Glauber dynamics of the Ising ferromagnet on the three-leg tube

Every site of the three-leg tube (each site has 2 leg bonds and 2 rung bonds) has a spin + or −. A configuration's weight has a factor 5/3 per leg bond with equal spins and 5/4 per rung bond with equal spins. At rate 1 each site is redrawn given the rest. Bound the generator's least nonzero decay rate Δ, for all large periodic systems whose length is a multiple of 6 cells.

All bounds and ranges are rounded outwards (lower limits down, upper ones up). The percentage width comes from the printed bounds.

Dobrushin's bound. A one-site difference between two coupled copies heals at rate 1. It spreads to a neighbour no faster than its influence, the total variation by which it changes that neighbour's law. So Δ ≥ 1 − Σ influence. Throughout, outside neighbours are treated as independent, even if shared or adjacent, which only adds cases. A site's law, as one neighbour (the partner) changes, with one row for each value of its odds:
other neighbours | odds +:− without the partner | P(+) if the partner is +, − | influence (decimals rounded up)
leg bond:
leg +, rung ++ | 125:48 | 625/769, 25/41 | 0.2030
leg +, rung +− | 5:3 | 25/34, 1/2 | 4/17
leg +, rung −− | 16:15 | 16/25, 16/41 | 256/1025
leg −, rung ++ | 15:16 | 25/41, 9/25 | 256/1025
leg −, rung +− | 3:5 | 1/2, 9/34 | 4/17
leg −, rung −− | 48:125 | 16/41, 144/769 | 0.2030
rung bond:
leg ++, rung + | 125:36 | 625/769, 25/34 | 0.0775
leg ++, rung − | 20:9 | 25/34, 16/25 | 81/850
leg +−, rung + | 5:4 | 25/41, 1/2 | 9/82
leg +−, rung − | 4:5 | 1/2, 16/41 | 9/82
leg −−, rung + | 9:20 | 9/25, 9/34 | 81/850
leg −−, rung − | 36:125 | 9/34, 144/769 | 0.0775
With the largest influences rounded up, 1 − (2·0.2498 + 2·9/82) gives Δ ≥ 0.280.

Pairs. Minus the generator is a sum H of projectors hₓ = 1 − (conditional average over site x), which commute unless adjacent, so H² ≥ H + Σ{h,h′} over bonds. Also {h,h′} ≥ −c(h + h′), with c the two sites' maximal correlation given the rest. The largest distinct values:
bond | their odds without each other | joint weights | c²
leg | 16:15, 16:15 | [[256,144], [144,225]] | 36864²/(400·369·400·369) = 0.0624
rung | 5:4, 5:4 | [[25,16], [16,16]] | 144²/(41·32·41·32) = 81/6724
So the largest c on each bond equals the largest influence, and this gains nothing on Dobrushin.

The coefficient of h may depend on the other sites, which h leaves alone. An exact check shows {h,h′} + ah + a′h′ ≥ 0 with these a, listed by the site's odds without its partner, for partner +, −:
leg bond: 125:48 → 0.26, 0.19; 5:3 → 0.25, 0.23; 16:15 → 0.24, 0.27; 15:16 → 0.27, 0.24; 48:125 → 0.19, 0.26; 3:5 → 0.23, 0.25
rung bond: 125:36 → 0.08, 0.08; 20:9 → 0.1, 0.1; 36:125 → 0.08, 0.08; 5:4 → 0.12, 0.11; 9:20 → 0.1, 0.1; 4:5 → 0.11, 0.12
Over its bonds, a site's a add up, for example, to 2·0.25 + 0.08 + 0.1 = 0.68 amid leg ++, rung +−; 0.19 + 0.27 + 2·0.12 = 0.7 amid leg +−, rung ++; 0.23 + 0.23 + 0.11 + 0.11 = 0.68 amid leg +−, rung +−; 2·0.24 + 2·0.1 = 0.68 amid leg ++, rung −−; 0.27 + 0.19 + 2·0.12 = 0.7 amid leg +−, rung −−; 2·0.24 + 2·0.1 = 0.68 amid leg −−, rung ++; 2·0.25 + 0.08 + 0.1 = 0.68 amid leg −−, rung +−. The largest possible sum is 0.7, so Δ ≥ 0.3.

Clusters. A semidefinite program shares the products in H² among the bonds and the connected sets of k sites, so that each set's Σb{h,h′} + Σah is ≥ 0 for every boundary. Then Δ ≥ 1 − Σa, summed over the sets that contain a site.
k | shapes | boundary cases | Δ ≥ (each a constant) | Δ ≥ (each a depends on the neighbours) | unknowns in the latter | seconds
2 | 2 | 42 | 0.280 | 0.328 | 24 | 0.02
3 | 3 | 259 | 0.302 | 0.336 | 100 | 0.3
4 | 7 | 1645 | 0.321 | 0.3402 | 273 | 14
Without the positive products of non-neighbours, k = 4 gives 0.339.

Upper bound. Δ ≤ ⟨H²⟩/⟨H⟩ for any test function. Take Σεₓuₓ, with u = 1, −1 on +, − and ε of one sign. With dₓ = hₓuₓ, the ratio is 1 + 2Σ_bonds Re(ε*ε′)⟨dd′⟩/Σ_sites |ε|²⟨d²⟩. Each average lies between its extremes over all boundary conditions of a surrounding patch:
patch | ⟨d²⟩ | ⟨dd′⟩ leg | ⟨dd′⟩ rung | Δ ≤
8 sites (0.01 s) | 0.827 to 0.871 | −0.203 to −0.186 | −0.0859 to −0.0782 | 0.394
10 sites (0.01 s) | 0.842 to 0.861 | −0.2 to −0.19 | −0.0843 to −0.0803 | 0.373
14 sites (0.03 s) | 0.85 to 0.856 | −0.196 to −0.194 | −0.083 to −0.0822 | 0.355
20 sites (0.4 s) | 0.8534 to 0.8539 | −0.1953 to −0.1951 | −0.0827 to −0.08261 | 0.3496
Per cell, the last is 1 + (−6·0.1951 − 6·0.08261)/(3·0.8539). So 0.3402 ≤ Δ ≤ 0.3496, a width of 2.7% of the upper bound.